Ground-state bootstrap of a Fermi–Pasta–Ulam–Tsingou chain with fixed ends

On the whole of ℝ², with ħ = 1, H = ½(p_x² + p_y²) + V and
  V = 0.1[x³ + (y − x)³ − y³] + 0.5[x⁴ + (y − x)⁴ + y⁴] + 0.5y².
Bound the ground energy E₀ on both sides.

Bounds, including derived ones, are rounded outwards (lower ones down, upper ones up). Widths, growth factors and percentages come from the printed numbers, and keep two significant digits.

Expanded, V = x⁴ − 2x³y + 3x²y² − 2xy³ + y⁴ + 0.3x²y − 0.3xy² + 0.5y². The partial derivatives of V are
  V_x = 4x³ − 6x²y + 6xy² − 2y³ + 0.6xy − 0.3y²
  V_y = −2x³ + 6x²y − 6xy² + 4y³ + 0.3x² − 0.6xy + y
Stationarity, ⟨[H, O]⟩ = 0, gives
  O = xp_x: ⟨p_x²⟩ = 4⟨x⁴⟩ − 6⟨x³y⟩ + 6⟨x²y²⟩ − 2⟨xy³⟩ + 0.6⟨x²y⟩ − 0.3⟨xy²⟩
  O = yp_y: ⟨p_y²⟩ = −2⟨x³y⟩ + 6⟨x²y²⟩ − 6⟨xy³⟩ + 4⟨y⁴⟩ + 0.3⟨x²y⟩ − 0.6⟨xy²⟩ + ⟨y²⟩
  O = p_x: 4⟨x³⟩ − 6⟨x²y⟩ + 6⟨xy²⟩ − 2⟨y³⟩ + 0.6⟨xy⟩ − 0.3⟨y²⟩ = 0
  O = p_y: −2⟨x³⟩ + 6⟨x²y⟩ − 6⟨xy²⟩ + 4⟨y³⟩ + 0.3⟨x²⟩ − 0.6⟨xy⟩ + ⟨y⟩ = 0
So E₀ = ⟨ε⟩, with ε = 3x⁴ − 6x³y + 9x²y² − 6xy³ + 3y⁴ + 0.75x²y − 0.75xy² + y².

Every state has ⟨O†O⟩ ≥ 0, and the ground state also has ⟨O†[H, O]⟩ ≥ 0, as O cannot lower its energy. For O = ∂_x + W, with a polynomial W, these are ⟨P⟩ ≥ 0 and ⟨N⟩ ≥ 0, where
  P = xV_x + W² − W_x, N = ½V_xx − 2WV_x + 0.5|∇W|², and likewise in the other variables.

From below:
  O = ∂_x + 1.5x − 0.4y + 0.1xy: P₁ = 4x⁴ − 6x³y + 6.01x²y² − 2xy³ + 0.9x²y − 0.38xy² + 2.25x² − 1.2xy + 0.16y² − 0.1y − 1.5
  O = ∂_y − 0.4x + 1.8y + 0.1x² − 0.1xy: P₂ = 0.01x⁴ − 2.02x³y + 6.01x²y² − 6xy³ + 4y⁴ − 0.08x³ + 0.74x²y − 0.96xy² + 0.16x² − 1.44xy + 4.24y² + 0.1x − 1.8
  ε − 0.5P₁ − 0.5P₂ = 0.995x⁴ − 1.99x³y + 2.99x²y² − 2xy³ + y⁴ + 0.04x³ − 0.07x²y − 0.08xy² − 1.205x² + 1.32xy − 1.2y² − 0.05x + 0.05y + 1.65
This equals 1.21 + vᵀGv, where the positive pivots of G's Gaussian elimination show that it is a sum of squares:
  v = (y², xy, x², y, x, 1), G = [1, −1, 0.87, 0, 0.009, −0.63; −1, 1.25, −0.995, −0.049, −0.008, 0.66; 0.87, −0.995, 0.995, −0.027, 0.02, −0.62; 0, −0.049, −0.027, 0.06, 0, 0.025; 0.009, −0.008, 0.02, 0, 0.035, −0.025; −0.63, 0.66, −0.62, 0.025, −0.025, 0.44], pivots ≈ 1.0, 0.25, 0.18, 0.035, 0.034, 0.0068
Hence E₀ ≥ 1.21.

Give weight 1 to x and y and weight 2 to each momentum. Both conditions, for all O up to a total weight, and stationarity, for products of two such O, form a semidefinite program in the moments. Its least and greatest ⟨H⟩ bound E₀, and its duals are checked exactly. The width between the bounds is relative to the zero-point energy, E₀ − min V ≈ 1.56.

constraints | free moments | lower | upper | width | seconds
⟨V⟩ with position moments only | 14 | −0.0001 | none | — | 0.02
weight 2, without ⟨O†[H, O]⟩ ≥ 0 | 11 | 1.29 | none | — | 0.02
weight 2 (8 operators) | 15 | 1.29 | 1.98 | 0.44 | 0.04
weight 3 (16 operators) | 33 | 1.5600 | 1.588 | 0.018 | 0.1
weight 4 (30 operators) | 50 | 1.5621276 | 1.56231 | 1.2×10⁻⁴ | 0.7
weight 5 (50 operators) | 83 | 1.56213472 | 1.56213489 | 1.1×10⁻⁷ | 3

Trial states give E₀ ≤ 1.662 (Hartree product) and E₀ ≤ 1.56213474 (44 oscillator states a variable). The bootstrap's upper bound passes the first at weight 3.

With constraints left out at weight 4, each bound's distance from the opposite end of the best interval, [1.56213472, 1.56213474], grows by the factor in brackets:

restriction | lower | upper
momenta appear in no product | 1.5550 (×1000) | 1.91 (×2000)
no O above weight 2 mixes variables | 1.549 (×1800) | 1.589 (×150)
⟨O†O⟩ only without momenta | 1.41 (×21000) | 1.576 (×79)
⟨O†[H, O]⟩ ≥ 0 only to weight 3, stationarity kept | 1.5600 (×300) | 1.588 (×150)
no O of weight 4 acts on x | 1.5610 (×160) | 1.577 (×85)

The same constraints bound other means. The further columns are uncertified.

mean of | certified at weight 4 | a loose optimum at weight 2, without ⟨O†[H, O]⟩ ≥ 0 | Hartree product state
x | [0.00421, 0.00435] | 0.0034 | 0.011
y | [−0.00604, −0.00593] | −0.0093 | −0.0096
x² | [0.29191, 0.29207] | 0.36 | 0.25
y² | [0.26056, 0.26066] | 0.29 | 0.22
xy | [0.07628, 0.07636] | 0.070 | −0.00010
x⁴ | [0.23703, 0.23715] | 0.19 | 0.17
p_x² | [0.94427, 0.94444] | 0.74 | 1.02

The covariance of x and y is in [0.07630, 0.07639], so they are correlated. The variance of x is at least 0.291, so the dipole sum rule makes its polarizability at least 4 × 0.291² ≥ 0.338. A Gaussian with variances 0.24 and 0.22, centred at (0.01, −0.01), gives E₀ ≤ 1.675, above the best upper bound by 7.2% of the zero-point energy.